A Delsarte–Yudin test of the axes through the tensor product of simplices with 3 and 6 vertices as a ground state of exp(−4r²) on ℝP⁹

N = 18 undirected axes in ℝ¹⁰ act as classical particles. Two at an angle θ have the distance r = sin θ. The energy E sums exp(−4r²) over all 153 pairs, and E₀ is its minimum. The candidate is the axes through the tensor products of unit vectors to the vertices of regular simplices of 3 and 6 points.

Bounds are rounded outwards (lower ones down, upper ones up). Unlike other decimals, differences from a bound (also as percentages) use its printed value.

Inner products multiply. Changing a factor contributes −1/2 and −1/5 respectively, in 2 and 5 ways. For axes these inner products are squared.

With t = cos²θ, a pair has f(t) = exp(4t − 4). The zonal polynomials of ℝP⁹ are P₁ = (10t − 1)/9, P₂ = (56t² − 24t + 1)/33, P₃ = (1344t³ − 1120t² + 210t − 5)/429, P₄ = (8448t⁴ − 10752t³ + 4032t² − 448t + 7)/1287, P₅ = (36608t⁵ − 63360t⁴ + 36960t³ − 8400t² + 630t − 7)/2431, … Decimals are calculated from unrounded values, and then rounded.
t | partners n | f | P₁ | P₂ | P₃ | P₄ | P₅
1/100 | 10 | 0.019063 | −1/10 | 29/1250 | −2851/406250 | 884/390625 | −0.00061854
1/25 | 5 | 0.021494 | −1/15 | 27/6875 | 8823/2234375 | −0.0039901 | 0.0028659
1/4 | 2 | 0.049787 | 1/6 | −1/22 | −1/286 | 4/429 | −35/9724
So E/N = ½ Σ n f = 0.19884. The candidate's structure factors S_k = 1 + Σ n P_k are S₁ = 0, S₂ = 1596/1375, S₃ = 38292/40625, S₄ = 1.0213, S₅ = 1.0009, so it's a 1-design. Any configuration's S_k are sums of squares, and for h = Σ c_k P_k,
2E/N = 18c₀ − h(1) + Σ n (f − h) + Σ_(k≥1) c_k S_k.
A bound needs h ≤ f and c₁, c₂, … ≥ 0.

Interpolating f at its own 1/100, 1/100, 1/25, 1/25, 1/4, 1/4 gives Newton coefficients 0.019063, 0.076252, 0.15879, 0.21599, 0.26151, 0.23629, and h = 0.032219 + 0.1872 P₁ + 0.29968 P₂ + 0.22537 P₃ + 0.089543 P₄ + 0.015691 P₅. It proves E₀/N ≥ −0.1349, and misses the candidate by (c₂S₂ + c₃S₃ + c₄S₄ + c₅S₅)/2 ≈ 0.334.

With S₁ = 0 the 17 partners have the mean t = 4/85, so Jensen's inequality suggests a tangent there. At t = 4/85, f = 0.022109 and f′ = 0.088437, so the tangent is h = 0.026791 + 0.079593 P₁. The slack f − h = (t − 4/85)² f⁽²⁾(ξ)/2 is nonnegative, like every derivative of f. Hence E₀/N ≥ (18c₀ − h(1))/2 ≈ (18 × 0.026791 − 0.10638)/2, and
0.1879 ≤ E₀/N ≤ 0.1989.

These bounds differ by 0.0110, which is 15% of the 0.0756 saved over random positions. Of the slack, 10.6% comes from t = 1/100, 0.2% from t = 1/25 and 89.2% from t = 1/4. The candidate is not a ground state: numerical descent reaches a verified E/N ≤ 0.1884, which is below the candidate's E/N by 0.0104, or 95% of the gap. So 0.1879 ≤ E₀/N ≤ 0.1884.